Bounds on the pair-binding energy of a 12-site piece of the triangular lattice in the attractive Hubbard model

The sites, with one orbital each, lie on a triangular grid:

   1   2   3   4
 5       6       7
   8   9      10
            11  12

The 14 nearest-neighbour bonds are 1–2–3–4, 8–9, 10–11–12, 1–5, 2–6, 3–6, 4–7, 5–8, 6–9, 7–10 and 10–12. The Hamiltonian is H = −t Σ hᵢⱼ + U Σ nᵢ↑nᵢ↓, where hᵢⱼ = Σσ (c†ᵢσ cⱼσ + h.c.) hops along a bond. Here t = −1 and U = −8, so energies are in units of |t|.

E(N) is the lowest energy of this finite lattice model with N electrons and any spin. We bound Δ = E(12) + E(10) − 2E(11).

Bounds are rounded outwards (lower ones down, upper ones up). Differences and percentages come from the printed numbers.

The one-electron levels are −2, −1.9043, −1.4500, −1 (twice), −0.8085, −0.1047, 1 (twice), 1.5351, 2.2048 and 2.5276, so 11 free electrons leave an open shell, with one in the orbital at −0.8085. Site by site, the frontier orbital is (0.45, −0.12, −0.24, 0.43, −0.25, −0.12, −0.10, −0.25, 0.45, −0.34, 0.19, 0.19) at −0.8085.

energy | N = 10 | N = 11 | N = 12 | second difference
free electrons | −14.7086 | −15.5171 | −16.3256 | 0.0000
least interaction energy | −40 | −40 | −48 | −8
best determinant found (upper bounds) | −42.848 | −44.189 | −50.980 | −5.450
Lanczos vector (upper bounds) | −44.133 | −46.074 | −52.460 | −4.445

The Lanczos vectors have spins 0, 1/2 and 0. To prove Δ < 0, a lower bound on E(11) must exceed the mean of its neighbours' upper bounds, −48.2965. For each N we minimize ⟨H⟩ over moments for which ⟨A†B⟩ is a positive semidefinite matrix and ⟨A†(Σnᵢ − N)⟩ = 0, averaging over the four permutations of the sites that preserve H, and verify the dual solution in interval arithmetic. For N = 11 every multiplet has a member with total Sᶻ = ½, so that is fixed too. Rung 0 draws A and B from 1, cᵢσ, nᵢ, nᵢ↑nᵢ↓, cᵢ↑cᵢ↓ and the spins Sᵢ, and each later rung adds a family, all together with adjoints, spin-rotated images and i ↔ j.

rung | added | most moments | seconds | E(10) ≥ | E(11) ≥ | E(12) ≥ | Δ ≥ | Δ ≤
0 | – | 467 | 0.3 | −54.709 | −55.518 | −64.326 | −26.887 | 14.443
1 | nᵢ↓cᵢ↑ on the 12 sites | 669 | 0.4 | −45.390 | −48.081 | −53.882 | −7.124 | −0.431
2 | c†ⱼ↓cᵢ↑cᵢ↓ on the 14 bonds | 1479 | 2.7 | −45.084 | −47.606 | −53.545 | −6.481 | −1.381
3 | nᵢcⱼ↑ on the 14 bonds | 2777 | 10 | −44.471 | −46.961 | −52.846 | −5.169 | −2.671
4 | c†ᵢσ cⱼσ′ and cᵢσ cⱼσ′ on the 14 bonds | 3963 | 30 | −44.470 | −46.950 | −52.846 | −5.168 | −2.693

Rung 1 is the first to prove Δ < 0, so no chemical potential makes N = 11 the ground state. Moving one electron between two separate copies that hold 11 each lowers their total energy by 2.693 to 5.168. Rung 3 shows that the determinants' −5.450 is too low. The last brackets on the three energies are 0.337, 0.876 and 0.386 wide, which makes that on Δ 2.475 wide, or 56% of the trial states' |Δ|.

Rung 3 gives these bounds when it is told less about the sector. With only the mean number fixed, it admits an equal mixture of 10 and 12 electrons, so no list of operators could prove Δ < 0.

rung 3 with | E(10) ≥ | E(11) ≥ | E(12) ≥ | Δ ≥ | Δ ≤
no condition on Sᶻ | −44.471 | −48.695 | −52.846 | −5.169 | 0.797
only ⟨Σnᵢ⟩ = N | −44.471 | −48.695 | −52.846 | −5.169 | 0.797

These are some of the last rung's uncertified moments, with the symmetry-averaged trial states' in brackets.

moment | N = 10 | N = 11 | N = 12
⟨n₁⟩ | 0.650 (0.533) | 0.748 (0.498) | 0.858 (0.811)
⟨n₂⟩ | 1.014 (0.998) | 1.078 (1.231) | 1.115 (1.133)
⟨n₃⟩ | 0.917 (1.061) | 0.990 (1.034) | 1.004 (0.906)
⟨n₄⟩ | 0.723 (0.486) | 0.759 (0.604) | 0.923 (1.034)
⟨n₅⟩ | 0.830 (0.802) | 0.900 (0.952) | 0.969 (0.961)
⟨n₇⟩ | 0.687 (0.703) | 0.754 (0.680) | 0.775 (0.559)
⟨n₁₀⟩ | 0.975 (1.046) | 1.012 (1.109) | 1.153 (1.298)
Σ⟨nᵢ↑nᵢ↓⟩ | 4.522 (4.542) | 4.619 (4.584) | 5.467 (5.491)

Around other electron numbers, rung 2 gives:

N | E(N) ≥ | E(N) ≤ | Δ ≥ | trial Δ | Δ ≤
7 | −30.466 | −28.873 | – | – | –
8 | −36.403 | −35.622 | 1.608 | 4.804 | 6.366
9 | −39.170 | −37.567 | −6.353 | −4.621 | −1.415
10 | −45.084 | −44.133 | 1.490 | 4.625 | 6.527
11 | −47.606 | −46.074 | −6.481 | −4.445 | −1.381
12 | −53.545 | −52.460 | 1.577 | 4.531 | 6.701
13 | −55.737 | −54.315 | −6.324 | −4.369 | −1.525
14 | −61.409 | −60.539 | 1.795 | 4.674 | 6.414
15 | −63.546 | −62.089 | – | – | –